Casimir bounds for Cr₁₆ as a ring of 16

All 16 sites are Cr³⁺ (s = 3/2). H = Σ J Sᵢ·Sⱼ over 16 bonds (model values, cm⁻¹):
J = 6 on 1–2, 1–16, 2–3, 3–4, 4–5, 5–6, 6–7, 7–8, 8–9, 9–10, 10–11, 11–12, 12–13, 13–14, 14–15, 15–16
Bound E₀, the lowest of its 4.3×10⁹ energies, by splitting H into solvable pieces.

Bounds, including those in the coupled state's steps, are rounded outwards (lower ones down, upper ones up). Gaps, the slack and its shares come from the printed numbers.

If H is a sum of pieces, E₀ is at least the sum of their lowest eigenvalues. S(A) sums the spins on the sites A, so S(A)² = Σ s(s+1) + 2Σ Sᵢ·Sⱼ. Two such spins of sizes a and b, coupled to c (written a ⊗ b → c), have S(A)·S(B) = [c(c+1) − a(a+1) − b(b+1)]/2. Images are under the 32 symmetries generated by (2 16)(3 15)(4 14)(5 13)(6 12)(7 11)(8 10) and (1 2 3 4 5 6 7 8 9 10 11 12 13 14 15 16).

Minimizing each bond, E₀ ≥ −16×6×(3/2)×(3/2 + 1) = −360. That would need S₁·S(2,16) = −2×3.75 = −7.5, below its minimum −6.

A star is a site with some of its neighbours. A linear program shares the couplings among stars:
  3 S₁·S(2,16) ≥ −3×(3/2)×(3 + 1) = −18 [16 images]
Pairs in several pieces get their full J: 2×3 = 6 on 1–2 (and pairs equivalent by symmetry). So E₀ ≥ −16×18 = −288.

Any state's mean energy bounds E₀ from above. A collinear state with 2, 4, 6, 8, 10, 12, 14, 16 down satisfies every bond and gives −16×13.5 = −216. In a coupled state Sᵢ acts as gᵢS(A) (projection theorem), with g = 1 at first. Joining A to B adds the energy K times the product S(A)·S(B), where K = Σ J gᵢgⱼ over the bonds between them:
  Align S(4,6) to 3: g = 1/2.
  Align S(7,9) to 3: g = 1/2.
  Align S(11,13) to 3: g = 1/2.
  S(4,6) with S₅, 3 ⊗ 3/2 → 3/2: product (3.75 − 12 − 3.75)/2 = −6, K = 2×6×(1/2) = 6, energy −36; g scales by (12 − 6)/3.75 = 8/5 and −3/5.
  S₂ with S(4,5,6), 3/2 ⊗ 3/2 → 3: product (12 − 3.75 − 3.75)/2 = 2.25, K = 0, energy 0; g scales by 1/2 and 1/2.
  S(11,13) with S₁₂, 3 ⊗ 3/2 → 3/2: product (3.75 − 12 − 3.75)/2 = −6, K = 2×6×(1/2) = 6, energy −36; g scales by (12 − 6)/3.75 = 8/5 and −3/5.
  S(2,4,5,6) with S₃, 3 ⊗ 3/2 → 3/2: product (3.75 − 12 − 3.75)/2 = −6, K = 6×(1/2) + 6×(2/5) = 5.4, energy −32.4; g scales by (12 − 6)/3.75 = 8/5 and −3/5.
  S(2…6) with S₁₆, 3/2 ⊗ 3/2 → 3: product (12 − 3.75 − 3.75)/2 = 2.25, K = 0, energy 0; g scales by 1/2 and 1/2.
  S₁ with S(2…6,16), 3/2 ⊗ 3 → 3/2: product (3.75 − 3.75 − 12)/2 = −6, K = 6×(2/5) + 6×(1/2) = 5.4, energy −32.4; g scales by (3.75 − 6)/3.75 = −3/5 and 8/5.
  S(1…6,16) with S₁₄, 3/2 ⊗ 3/2 → 3: product (12 − 3.75 − 3.75)/2 = 2.25, K = 0, energy 0; g scales by 1/2 and 1/2.
  S(7,9) with S₈, 3 ⊗ 3/2 → 3/2: product (3.75 − 12 − 3.75)/2 = −6, K = 2×6×(1/2) = 6, energy −36; g scales by (12 − 6)/3.75 = 8/5 and −3/5.
  S(7,8,9) with S(11,12,13), 3/2 ⊗ 3/2 → 3: product (12 − 3.75 − 3.75)/2 = 2.25, K = 0, energy 0; g scales by 1/2 and 1/2.
  S(1…6,14,16) with S₁₅, 3 ⊗ 3/2 → 3/2: product (3.75 − 12 − 3.75)/2 = −6, K = 6×(1/2) + 6×(2/5) = 5.4, energy −32.4; g scales by (12 − 6)/3.75 = 8/5 and −3/5.
  S(1…6,14,15,16) with S₁₀, 3/2 ⊗ 3/2 → 3: product (12 − 3.75 − 3.75)/2 = 2.25, K = 0, energy 0; g scales by 1/2 and 1/2.
  S(1…6,10,14,15,16) with S(7,8,9,11,12,13), 3 ⊗ 3 → 0: product (0 − 12 − 12)/2 = −12, K = 6×(128/625)×(2/5) + 2×6×(2/5)×(1/2) + 6×(2/5)×(2/5) > 3.8515, energy < −46.21.
So E₀ ≤ −3×36 − 3×32.4 − 46.21 = −251.41, with S = 0.

method | certified E₀ | relative gap to −272.34
16 bonds | ≥ −360.00 | 32%
+ 16 stars | ≥ −288.00 | 5.8%
+ mixtures of S(A)², S(B)², S(A)·S(B) on pairs, ≤ 6 connected sites, stars or bicliques (<0.1 s) | ≥ −288.00 | 5.8%
SDP, ⟨O†O⟩ ≥ 0 for O linear in the spins (8 moments, <0.1 s) | ≥ −360.01 | 32%
SDP, O quadratic (284 moments, 0.6 s) | ≥ −274.70 | 0.87%
collinear | ≤ −216.00 | 21%
coupled | ≤ −251.41 | 7.7%
matrix-product state (80 multiplets kept, S = 0, 2 s) | ≤ −272.34 | 0

Uncertified ⟨Sᵢ·Sⱼ⟩, averaged over images, in the matrix-product state (coupled state in brackets): −2.84 (−2.62) on 1–2. The last split's slack, −272.34 + 288 = 15.66, divides among its pieces by how far their means in that state (from unrounded correlations) exceed their minima:
piece | mean | minimum | share with images
3 S₁·S(2,16) | −17.02 | −18 | 100%